Pairing of 32 active electrons in shells of a cubic grain: quasi-spin bounds

Above seven frozen levels, the model keeps five levels at ε = 0, 1, 3, 4, 6 (in model units), with room for Ω = 3, 3, 6, 3, 3 time-reversed pairs. All 32 electrons are paired (seniority 0). With p_j pairs in level j, and S₊ = Σ S_j₊ creating a pair in any state,
H = 2 p₂ + 6 p₃ + 8 p₄ + 12 p₅ − G S₊S₋, G = 1.5.
Bound the lowest energy E in this sector.

Bounds are rounded outwards (lower ones down, upper ones up), and the terms that go into them to the safe side. Gaps come from the printed numbers, unless stated otherwise.

The levels are quasi-spins 3/2, 3/2, 3, 3/2, 3/2, with S_j₊S_j₋ = p_j(Ω_j − p_j + 1). The Fermi sea p = (3, 3, 6, 3, 1) gives E ≤ 78 − 1.5·(3·1 + 3·1 + 6·1 + 3·1 + 1·3) = 51. The total quasi-spin is ≤ 9, so its Casimir gives S₊S₋ ≤ 16·3 = 48 and E ≥ 78 − 1.5·48 = 6. The state φ that attains 48 fills each level to 8/9, and has energy (8/9)·102 − 72 ≤ 18.7.

Cauchy–Schwarz. Here the hole ordering S₊S₋ = S₋S₊ + 14 does better. With weights w = 0.135, 0.144, 0.331, 0.178, 0.212 of sum 1, S₋S₊ ≤ Σ S_j₋S_j₊/w_j, so H ≥ Σ f_j(p_j) − 21 with convex f_j:
f₁ = −(1.5/0.135)(p + 1)(3 − p), increments −11.1, 11.1, 33.3
f₂ = 2 p − (1.5/0.144)(p + 1)(3 − p), increments −8.4, 12.4, 33.3
f₃ = 6 p − (1.5/0.331)(p + 1)(6 − p), increments −12.1, −3.1, 6.0, 15.1, 24.1, 33.2
f₄ = 8 p − (1.5/0.178)(p + 1)(3 − p), increments −0.4, 16.4, 33.3
f₅ = 12 p − (1.5/0.212)(p + 1)(3 − p), increments 4.9, 19.1, 33.2
The 16 smallest increments end at 33.3 (next: 33.3) and give p = (2, 3, 6, 2, 3), so E ≥ −33.34 + 6 + 36 − 9.29 + 36 − 21 ≥ 14.37.

Schur complement. The state φ draws 16 of 18 places without replacement, so its energy variance is (16·2/17)·[852/18 − (102/18)²] ≤ 28.654. Orthogonal to φ the quasi-spin is ≤ 8, so S₊S₋ ≤ 15·2 and H ≥ 78 − 1.5·30 = 33. With φ's energy rounded down, the lower root of (18.666 − E)(33 − E) = 28.654 gives E ≥ 16.88.

Two-level pieces. Write H as a sum of four pieces, each with one step of the spectrum and a share of G, so that E is at least the sum of their minima. With q pairs above level k, a piece is tridiagonal in q, for two quasi-spins that Perron–Frobenius makes maximal.
k | piece | quasi-spins | q | lowest ≥
1 | 2 q − 0.15 S₊S₋ | 3/2, 15/2 | 13 to 15 | 19.206
2 | 4 q − 0.48 S₊S₋ | 3, 6 | 10 to 12 | 18.964
3 | 2 q − 0.3 S₊S₋ | 6, 3 | 4 to 6 | −4.072
4 | 4 q − 0.57 S₊S₋ | 15/2, 3/2 | 1 to 3 | −17.205
Piece 1 has diagonal (19.7, 23.2, 27.3) and off-diagonal −0.15·(√84, √60). Shifted by −19.206, its pivots are 0.494, 0.168, 0.063 > 0.
Piece 2 has diagonal (22.72, 28.64, 36.48) and off-diagonal −0.48·(√132, √120). Shifted by −18.964, its pivots are 3.76, 1.58, 0.0048 > 0.
Piece 3 has diagonal (0.8, 0.4, 1.2) and off-diagonal −0.3·(√120, √132). Shifted by 4.072, its pivots are 4.87, 2.26, 0.0043 > 0.
Summing all four, E ≥ 16.89.

Barta. No off-diagonal element of H is positive, so E is at least the least local energy Hψ/ψ of any ψ > 0. With the amplitude Π x_j^p_j on each placement of the 16 pairs, Hψ/ψ = Σ 2ε_j p_j − G[16 + (Σ p_j/x_j)(Σ (Ω_j − p_j) x_j)]. For x = 1, 0.9398, 0.8195, 0.7593, 0.639, the five lowest of the 15 fillings p and the highest are
(3, 3, 6, 3, 1): 78 − 1.5·(16 + 19.0297·1.278) ≥ 17.520
(3, 3, 4, 3, 3): 90 − 1.5·(16 + 19.7191·1.639) ≥ 17.520
(1, 3, 6, 3, 3): 102 − 1.5·(16 + 20.1596·2) ≥ 17.521
(3, 3, 6, 1, 3): 86 − 1.5·(16 + 19.5256·1.5186) ≥ 17.522
(3, 1, 6, 3, 3): 98 − 1.5·(16 + 20.0315·1.8796) ≥ 17.523
(2, 3, 6, 3, 2): 90 − 1.5·(16 + 19.5947·1.639) ≥ 17.826
So E ≥ 17.520.

The projected BCS state (S₁₊ + 0.94 S₂₊ + 0.82 S₃₊ + 0.76 S₄₊ + 0.64 S₅₊)¹⁶|0⟩/16! has a squared norm of about 0.307, the t¹⁶ coefficient of (1 + t)³ (1 + 0.8836 t)³ (1 + 0.6724 t)⁶ (1 + 0.5776 t)³ (1 + 0.4096 t)³. It has ⟨p⟩ ≈ 2.78, 2.75, 5.35, 2.63, 2.49 and, from unrounded values, Σ 2ε_j⟨p_j⟩ ≤ 88.5123 and ⟨S₊S₋⟩ ≥ 47.27956, so E ≤ 88.5123 − 1.5·47.27956 ≤ 17.593. Barta's least and greatest local energies Hψ/ψ for a converged ψ > 0 (15 components, 10 ms) give 17.592 ≤ E ≤ 17.593, with ⟨p⟩ ≈ 2.78, 2.75, 5.35, 2.63, 2.49. That upper bound is a gain of 33.407 on the sea, which this projected state matches to these digits.

The column G = 1.5 gives the gap from each lower bound above to 17.593, as a share of that gain. The other two use their own gains, and retuned, unrounded bounds.
method | G = 0.375 | G = 1.5 | G = 6 | time
Casimir | 283% | 35% | 7.4% | <1 ms
Cauchy–Schwarz | 22% | 9.6% | 7.2% | 40 ms
Schur | 161% | 2.1% | 0.020% | <1 ms
two-level pieces | 41% | 2.1% | 0.11% | 50 ms
Barta | 9.9% | 0.22% | 0.010% | 20 ms